Model of an ion on sidebands of two modes with a Stark term: which of two sectors lies lower

A doublet (σz = ±1, σ₊ = σ₋† = |↑⟩⟨↓|) couples to untruncated oscillators a and b. In units of a's quantum,
H = a†a + b†b + σz − 0.1σz a†a + 0.25(a²σ₊ + a†²σ₋) + 0.6(b†σ₊ + bσ₋).
E₁ is the lowest energy among the states that H connects to |0,0,↓⟩ (no quanta in a, none in b), and E₂ the same for |1,0,↓⟩. Enclose E₂ − E₁.

Bounds are rounded outwards (lower ones down, upper ones up), and pivots are rounded down. Gaps come from the printed numbers.

First sector. a²σ₊ annihilates |0,0,↓⟩, and b†σ₊ and a†²σ₋ alternately generate |0,0,↓⟩, |0,1,↑⟩, |2,1,↓⟩, |2,2,↑⟩, |4,2,↓⟩, …. In this chain d(n) = ⟨n|H|n⟩ and β(n) = ⟨n−1|H|n⟩², counting sites from 0.
|2j,j,↓⟩: d(2j) = 2j + j − 1 + 0.1(2j) = 3.2j − 1, β(2j) = 0.0625(2j)(2j−1).
|2j,j+1,↑⟩: d(2j+1) = 2j + (j+1) + 1 − 0.1(2j) = 2.8j + 2, β(2j+1) = 0.36(j+1).
Thus d = −1, 2, 2.2, 4.8, 5.4, 7.6, 8.6, 10.4, … and β = 0, 0.36, 0.125, 0.72, 0.75, 1.08, 1.875, 1.44, ….

Second sector. a²σ₊ annihilates |1,0,↓⟩, and b†σ₊ and a†²σ₋ alternately generate |1,0,↓⟩, |1,1,↑⟩, |3,1,↓⟩, |3,2,↑⟩, |5,2,↓⟩, ….
|2j+1,j,↓⟩: d(2j) = (2j+1) + j − 1 + 0.1(2j+1) = 3.2j + 0.1, β(2j) = 0.0625(2j+1)(2j).
|2j+1,j+1,↑⟩: d(2j+1) = (2j+1) + (j+1) + 1 − 0.1(2j+1) = 2.8j + 2.9, β(2j+1) = 0.36(j+1).
Thus d = 0.1, 2.9, 3.3, 5.7, 6.5, 8.5, 9.7, 11.3, … and β = 0, 0.36, 0.375, 0.72, 1.25, 1.08, 2.625, 1.44, ….

In the first sector, ψ = (10, −2) has Σψ² = 104 and Σdψ² = −100 + 8 = −92, and the links subtract 2(20√0.36) ≥ 24, so ⟨H⟩ ≤ (−92 − 24)/104 ≤ −1.115. For any weight q > 0, a link can lower the energy by at most qψ(n)² + (β/q)ψ(n−1)², by a completed square. So H ≥ diag R, with R(n) = d(n) − q(n) − β(n+1)/q(n+1) and q(0) = 0. In the second sector, q(2j) = 2j+1 and q(2j+1) = 2.5(j+1) give, for n ≥ 1,
R(2j) = 3.2j + 0.1 − (2j+1) − 0.144 = 1.2j − 1.044,
R(2j+1) = 2.8j + 2.9 − 2.5(j+1) − 0.0625(2j+2) = 0.175j + 0.275.
Beyond site 3, R(n) ≥ R(5) = 0.625 ≥ x = −0.03, so there the pivots of H − x, eliminated inwards by p(n) = d(n) − x − β(n+1)/p(n+1), are at least q(n). From q(4) = 5, rounding down:
p(3): 5.73 − 1.25/5 → 5.48
p(2): 3.33 − 0.72/5.48 → 3.198
p(1): 2.93 − 0.375/3.198 → 2.812
p(0): 0.13 − 0.36/2.812 → 0.001
All are positive, so E₂ ≥ −0.03 > −1.115 ≥ E₁.

Conversely, for E₂, ψ = (50, −11, 2) has Σψ² = 2625 and Σdψ² = 250 + 350.9 + 13.2 = 614.1, and the links subtract 2(550√0.36 + 22√0.375) ≥ 686.9, so ⟨H⟩ ≤ (614.1 − 686.9)/2625 ≤ −0.027. For E₁, q(2j) = 1.25(2j) and q(2j+1) = 2.5(j+1) give
R(2j) = 3.2j − 1 − 1.25(2j) − 0.144 = 0.7j − 1.144,
R(2j+1) = 2.8j + 2 − 2.5(j+1) − 0.05(2j+1) = 0.2j − 0.55.
Beyond site 3, R(n) ≥ R(5) = −0.15 ≥ x = −1.118, and from q(4) = 5:
p(3): 5.918 − 0.75/5 → 5.768
p(2): 3.318 − 0.72/5.768 → 3.193
p(1): 3.118 − 0.125/3.193 → 3.078
p(0): 0.118 − 0.36/3.078 → 0.001
Hence 1.085 ≤ E₂ − E₁ ≤ −0.027 + 1.118 = 1.091.

With more digits, and the two gaps' sum relative to the splitting of about 1.09:
last site kept | E₁ | E₂ | both gaps/splitting | decided | time
1 | [−1.1174, −1.1155] | [−0.0285, −0.0231] | 0.0067 | yes | 5 ms
2 | [−1.116976, −1.116912] | [−0.02810, −0.02787] | 2.7e-4 | yes | 5 ms
3 | [−1.1169664, −1.1169649] | [−0.0280789, −0.0280697] | 9.8e-6 | yes | 6 ms
So 1.088886 ≤ E₂ − E₁ ≤ 1.088897 from the last row, against 1.1 without the coupling. The last row's upper states have ⟨a†a⟩ ≈ 9.14e-4, ⟨b†b⟩ ≈ 0.0371 and ⟨σz⟩ ≈ −0.927, against ⟨a†a⟩ ≈ 1.00, ⟨b†b⟩ ≈ 0.0452 and ⟨σz⟩ ≈ −0.913 (uncertified).

With the couplings scaled by λ:
λ | E₂ − E₁
0.25 | [1.099, 1.100]
0.5 | [1.097, 1.098]
0.75 | [1.094, 1.095]
1 | [1.088, 1.089]
1.25 | [1.080, 1.081]
1.5 | [1.068, 1.069]
2 | [1.031, 1.032]